Local energies of the spin-(½, 1) Heisenberg two-leg ladder

Each cell n ∈ ℤ has spins aₙ and bₙ of lengths ½ and 1 (ħ = 1), and

H = Σₙ [aₙ·aₙ₊₁ + bₙ·bₙ₊₁ + 0.25 aₙ·bₙ].

Bound the ground-state energy per cell, e, by Barta's inequality with Jastrow functions.

Bounds are rounded outwards (lower ones down, upper ones and ⟨H⟩ up), but a fraction's decimal after ≈ is rounded to the nearest. Gaps come from the printed bounds.

Turning a₁, b₂, a₃, b₄, … by π about z leaves no positive off-diagonal element. The ground state is then nonnegative, so for any ψ > 0, e is an average of the local energy Hψ/ψ per cell over configurations, and at least its minimum. For spins of length s and z component m, put ψ = φ Π √binomial(2s, s + m). A step from m to m ± 1 then contributes s ∓ m in place of a square root. A pattern lists the sites in the order a₁, b₁, a₂, … and repeats. In patterns, +, 0 and − are m = 1, 0 and −1.

For φ = 1 the local energy is 1.375 on ↑+, −0.875 on ↑0, 0.875 on ↑−, −0.75 on ↑+↑0, −2.875 on ↑+↑−, −3.625 on ↑+↓− and −4.125 on ↑−↓+, and a search of all patterns finds nothing lower than −4.125.

For φ = Πₙ u^((bᶻₙ)²), lowering aᶻₙ and raising aᶻₙ₊₁ multiplies φ by 1; lowering bᶻₙ and raising bᶻₙ₊₁, by u^(−2bᶻₙ + 2bᶻₙ₊₁ + 2); lowering aᶻₙ and raising bᶻₙ, by u^(2bᶻₙ + 1) (with the values before the move).

pattern | local energy | at u = 7/5
↑+ | 1.375 | 1.3750
↑0 | 0.25 − 0.125u − u² | −1.8850
↑− | 1.125 − 0.25u⁻¹ | 0.9464
↑+↑0 | −0.6875 − 0.0625u | −0.7750
↑+↓− | −1.625 − 2u⁻² | −2.6454
↑0↓0 | −0.75 − 0.125u − u² | −2.8850
↑−↓+ | −1.875 − 2u⁻² − 0.25u⁻¹ | −3.0740

Each piece of the local energy depends on at most three consecutive spins, so a configuration is a path through overlapping words, and the lowest is a cycle. The table shows a few, including the lowest from a search of them all, the pattern ↑−↓+, so e ≥ −1205/392 ≈ −3.0740.

For φ = Πₙ u^(2 aᶻₙbᶻₙ) v^((bᶻₙ)²) w^(2 bᶻₙaᶻₙ₊₁), lowering aᶻₙ and raising aᶻₙ₊₁ multiplies φ by u^(−2bᶻₙ + 2bᶻₙ₊₁) w^(−2bᶻₙ₋₁ + 2bᶻₙ); lowering bᶻₙ and raising bᶻₙ₊₁, by u^(−2aᶻₙ + 2aᶻₙ₊₁) v^(−2bᶻₙ + 2bᶻₙ₊₁ + 2) w^(−2aᶻₙ₊₁ + 2aᶻₙ₊₂); lowering aᶻₙ and raising bᶻₙ, by u^(−2bᶻₙ − 1) v^(2bᶻₙ + 1) w^(−2bᶻₙ₋₁ + 2aᶻₙ₊₁).

pattern | local energy | at u = 16/13, v = 7/5, w = 9/7
↑+ | 1.375 | 1.3750
↑0 | 0.25 − 0.125u⁻¹vw − v² | −1.8928
↑− | 1.125 − 0.25uv⁻¹w³ | 0.6579
↑+↑0 | −0.6875 − 0.0625u⁻¹vw⁻¹ | −0.7428
↑+↓− | −1.125 − 0.5u⁻⁴w⁴ − 2u⁻²v⁻²w² | −2.8340
↑0↓0 | −0.75 − 0.5(u⁻²v²w² + u²v²w⁻²) − 0.125u⁻¹vw⁻¹ | −2.8281
↑−↓+ | −1.375 − 0.25uv⁻¹w⁻³ − 2u²v⁻²w⁻² − 0.5u⁴w⁻⁴ | −2.8333

With words of five spins, the search finds no cycle below the pattern ↑+↓−, so e ≥ −2.8340.

For φ = Πₙ u^(2 aᶻₙbᶻₙ) v^(2 aᶻₙaᶻₙ₊₁) w^(bᶻₙbᶻₙ₊₁), lowering aᶻₙ and raising aᶻₙ₊₁ multiplies φ by u^(−2bᶻₙ + 2bᶻₙ₊₁) v^(−2aᶻₙ₋₁ + 2aᶻₙ₊₂); lowering bᶻₙ and raising bᶻₙ₊₁, by u^(−2aᶻₙ + 2aᶻₙ₊₁) w^(−bᶻₙ₋₁ + bᶻₙ − bᶻₙ₊₁ + bᶻₙ₊₂ − 1); lowering aᶻₙ and raising bᶻₙ, by u^(−2bᶻₙ − 1) v^(−2aᶻₙ₋₁ − 2aᶻₙ₊₁) w^(bᶻₙ₋₁ + bᶻₙ₊₁).

pattern | local energy | at u = 15/16, v = 11/15, w = 2/3
↑+ | 1.375 | 1.3750
↑0 | 0.25 − 0.125u⁻¹v⁻² − w⁻¹ | −1.4979
↑− | 1.125 − 0.25uv⁻²w⁻² | 0.1444
↑+↑0 | 0.3125 − 0.0625u⁻¹v⁻²w² − w | −0.4093
↑+↓− | −1.125 − 0.5u⁻⁴v² − 2u⁻²w³ | −2.1473
↑0↓0 | −0.25 − 0.5(u⁻²w⁻¹ + v² + u²w⁻¹) − 0.125u⁻¹v² | −2.1031
↑−↓+ | −1.375 − 0.25uv²w² − 2u²w³ − 0.5u⁴v² | −2.1596
↑+↑+↓−↓− | 0.125 − 0.25u⁻⁴v⁻² − u⁻²w⁻¹ | −2.1835
↑+↓0↓−↑0 | 0.0625 − 0.25u⁻²v⁻² − 0.5(u⁻²w⁻¹ + w⁻¹) − 0.0625u⁻¹ | −2.1364
↑0↑0↓0↓0 | −0.25(u⁻²w⁻¹ + v⁻² + u²w⁻¹) − 0.125u⁻¹ − 0.5w⁻¹ | −2.1045
↑0↓+↓0↑− | −0.0625 − 0.0625u⁻¹ − 0.5(w⁻¹ + u²w⁻¹) − 0.125u − 0.25u²v⁻² | −2.0641

With words of seven spins, the search finds no cycle below the pattern ↑+↑+↓−↓−, so e ≥ −2.1835.

A matrix-product state of bond dimension 32 gives e ≤ −1.895. Each row below optimizes one factor for every product of z components of its type and of even degree. Distances count places in the order above. The factors printed above were simplified, so a row of the same type can do better. A gap is the distance to −1.895 as a fraction of |e| ≈ 1.895.

products | factors | e ≥ | gap | some lowest patterns | ⟨H⟩ in ψ | time
one site | 1 | −3.011 | 59% | ↑0↓0, ↑−↓+ | −1.244 | 0.01 s
pairs, distance ≤ 1 | 3 | −2.831 | 49% | ↑+↓−, ↑0↓0, ↑−↓+ | −0.840 | 0.01 s
pairs, distance ≤ 2 | 5 | −2.141 | 13% | ↑0↓0, ↑−↓+, ↑+↓0↓−↑0 | −1.762 | 0.02 s
pairs, distance ≤ 3 | 7 | −2.122 | 12% | ↑+↓−, ↑0↓0, ↑−↓+ | −1.758 | 0.07 s
pairs, distance ≤ 4 | 9 | −2.112 | 11% | ↑+↓−, ↑0↓0, ↑−↓+ | −1.778 | 0.3 s
degree ≤ 4, distance ≤ 2 | 9 | −2.125 | 12% | ↑+↓−, ↑0↓0, ↑−↓+ | −1.762 | 0.03 s
degree ≤ 4, distance ≤ 3 | 19 | −2.110 | 11% | ↑+↓−, ↑0↓0, ↑−↓+ | −1.750 | 0.2 s

So local energies and that state give −2.110 ≤ e ≤ −1.895. The lower bound comes from the optimized factors of the row “degree ≤ 4, distance ≤ 3”, by a separate certificate that is not printed. For comparison, locally translation-invariant density matrices on nine spins give e ≥ −2.000 (1 s), a gap of 0.105, which is 2.0 times narrower than the 0.215 of local energies. Altogether, with those density matrices, −2.000 ≤ e ≤ −1.895.